Barta's bound for the XXZ model on a polyhedron of 12 triangles and 8 quadrilaterals

For 16 spins 1/2, H = Σ (−SᵢˣSⱼˣ − SᵢʸSⱼʸ + 0.5 SᵢᶻSⱼᶻ) over 34 bonds: the path 1–2–…–16, 1–4, 1–8, 2–4, 2–7, 3–6, 5–8, 5–12, 6–10, 6–11, 6–12, 7–10, 8–10, 8–12, 9–12, 9–15, 10–16, 11–14, 13–15, 14–16. Bound the lowest energy E with total Sᶻ = 0, and the step from E to the lowest energy with Sᶻ = 1.

Bounds are rounded outwards (lower ones down, upper ones up) unless marked “about”, and the stars' minima are rounded down. Errors and the step's range come from the printed bounds.

Every exchange element is −1/2, though the graph has odd loops, so E ≥ min Hψ/ψ for any ψ > 0 on the 12,870 configurations with 8 spins down. If a counts antiparallel bonds, ψ = 1 has Hψ/ψ = 4.25 − 0.75a. As a is at most 28 and averages 34×2×8×8/(16×15) = 272/15, −16.75 ≤ E ≤ −9.350.

Take ψ = tᵃ with t = 1.15. Exchanging an antiparallel bond's spins adds −½t^(the change in a) to the diagonal energy. The worst configuration at each a:
a | configurations | down spins of the worst | Hψ/ψ
28 | 4 | {2,4,6,8,10,12,14,15} | −2.75 − ½(12t⁻³ + 16t⁻⁴) ≥ −11.270
26 | 8 | {1,3,5,7,9,10,12,14} | −2.25 − ½(t² + 2t⁻¹ + 5t⁻² + 6t⁻³ + 6t⁻⁴ + t⁻⁵ + 4t⁻⁶ + t⁻⁷) ≥ −10.661
25 | 56 | {1,3,5,7,9,10,13,14} | −2 − ½(t + 3 + 3t⁻¹ + 6t⁻² + 5t⁻³ + 5t⁻⁴ + t⁻⁵ + t⁻⁶) ≥ −11.186
24 | 108 | {1,2,5,6,9,10,13,14} | −1.75 − ½(8t⁻¹ + 16t⁻²) ≥ −11.278
23 | 248 | {1,3,5,6,9,10,13,14} | −1.5 − ½(t² + t + 3 + 6t⁻¹ + 10t⁻² + 2t⁻³) ≥ −11.284
22 | 668 | {1,3,5,6,7,9,14,15} | −1.25 − ½(3t² + 2t + 5 + 4t⁻¹ + 5t⁻² + 3t⁻³) ≥ −11.500
21 | 1232 | {1,3,5,7,8,10,13,14} | −1 − ½(2t⁴ + 2t + 7 + 4t⁻¹ + 3t⁻² + 3t⁻³) ≥ −11.259
20 | 1616 | {1,3,5,6,7,8,14,15} | −0.75 − ½(8t² + 4 + 8t⁻¹) ≥ −11.519
19 | 1912 | {1,3,7,8,9,10,13,14} | −0.5 − ½(t⁶ + t⁴ + 4t² + 3t + 3 + 5t⁻¹ + t⁻² + t⁻³) ≥ −11.282
18 | 2072 | {1,3,7,8,9,10,14,15} | −0.25 − ½(3t⁶ + 3t² + 2t + 2 + 6t⁻¹ + 2t⁻³) ≥ −11.120
17 | 1696 | {1,3,5,8,9,12,13,14} | −½(2t⁶ + 3t⁴ + t² + 3t + 3 + 3t⁻¹ + t⁻² + t⁻³) ≥ −10.834
16 | 1286 | {1,2,7,8,11,12,13,14} | 0.25 − ½(4t³ + 12t²) ≥ −10.727
15 | 800 | {1,3,5,6,11,12,13,14} | 0.5 − ½(4t⁶ + t⁴ + 2t³ + 2t² + t + 1 + 3t⁻¹ + t⁻³) ≥ −10.553
14 | 636 | {1,4,5,8,9,12,13,14} | 0.75 − ½(4t⁶ + 2t⁴ + 2t³ + t² + 2t + 2 + t⁻²) ≥ −10.336
13 | 328 | {1,3,4,5,8,9,12,13} | 1 − ½(3t⁶ + 3t⁴ + t³ + 2t² + 3t + t⁻¹) ≥ −9.336
12 | 108 | {3,4,5,6,11,12,13,14} | 1.25 − ½(6t⁶ + 4t³ + 2t²) ≥ −10.054
11 | 64 | {1,5,6,8…12} | 1.5 − ½(t⁷ + 2t⁶ + 2t⁵ + 2t⁴ + t³ + 2t² + t) ≥ −8.562
10 | 24 | {1,2,3,4,7,8,9,10} | 1.75 − ½(t⁶ + 6t⁴ + 2t³ + t²) ≥ −6.836
8 | 4 | {5…12} | 2.25 − ½(4t⁷ + 4t⁶) ≥ −7.697
So E ≥ −11.519. Raising t worsens the row a = 20, and lowering it a = 22. Numerically, those values of a hold 17% and 14% of the true state's weight.

For comparison, a star of d bonds with Sᶻ = m has its lowest level at −Δ/4 − ½√((d+1)²/4 + (Δ² − 1)m²) if |m| ≤ (d − 1)/2, where Δ = 0.5 is the zz coupling. Its polarized states, at Δd/4, lie higher. H is half the sum of the stars of 3, 4 and 6 bonds around every site, with the minima −0.125 − 4/4, −0.125 − ½√(2.5² − 0.75×0.5²) and −0.125 − ½√(3.5² − 0.75×0.5²), so E ≥ ½(−4×1.125 − 8×1.357 − 4×1.862) = −11.402.

The eigenvector certifies −10.37308 ≤ E ≤ −10.37307. Barta's and Rayleigh's bounds, each optimized, with parameters counted after symmetry and errors relative to that upper end:
  tᵃ (1 parameter): −11.506 (11%) and −10.223 (1.4%)
  a factor per bond (7 parameters, 0.1 s): −11.160 (7.6%) and −10.285 (0.85%)
  + pairs at distance 2 (18 parameters, 0.3 s): −10.795 (4.1%) and −10.361 (0.12%)
  + all pairs (22 parameters, 0.2 s): −10.752 (3.7%) and −10.3646 (0.082%)
Rayleigh's best t is about 1.195, and at its unrounded value Barta's bound is about −12.3.

With 7 spins down, such functions give [−10.442, −10.1369]. So by them alone the step lies between −10.442 + 10.3646 = −0.0774 and −10.1369 + 10.752 = 0.6151, which doesn't even show its sign. That sector's eigenvector certifies [−10.14299, −10.14298], and the two eigenvectors narrow the difference to [0.23008, 0.2301].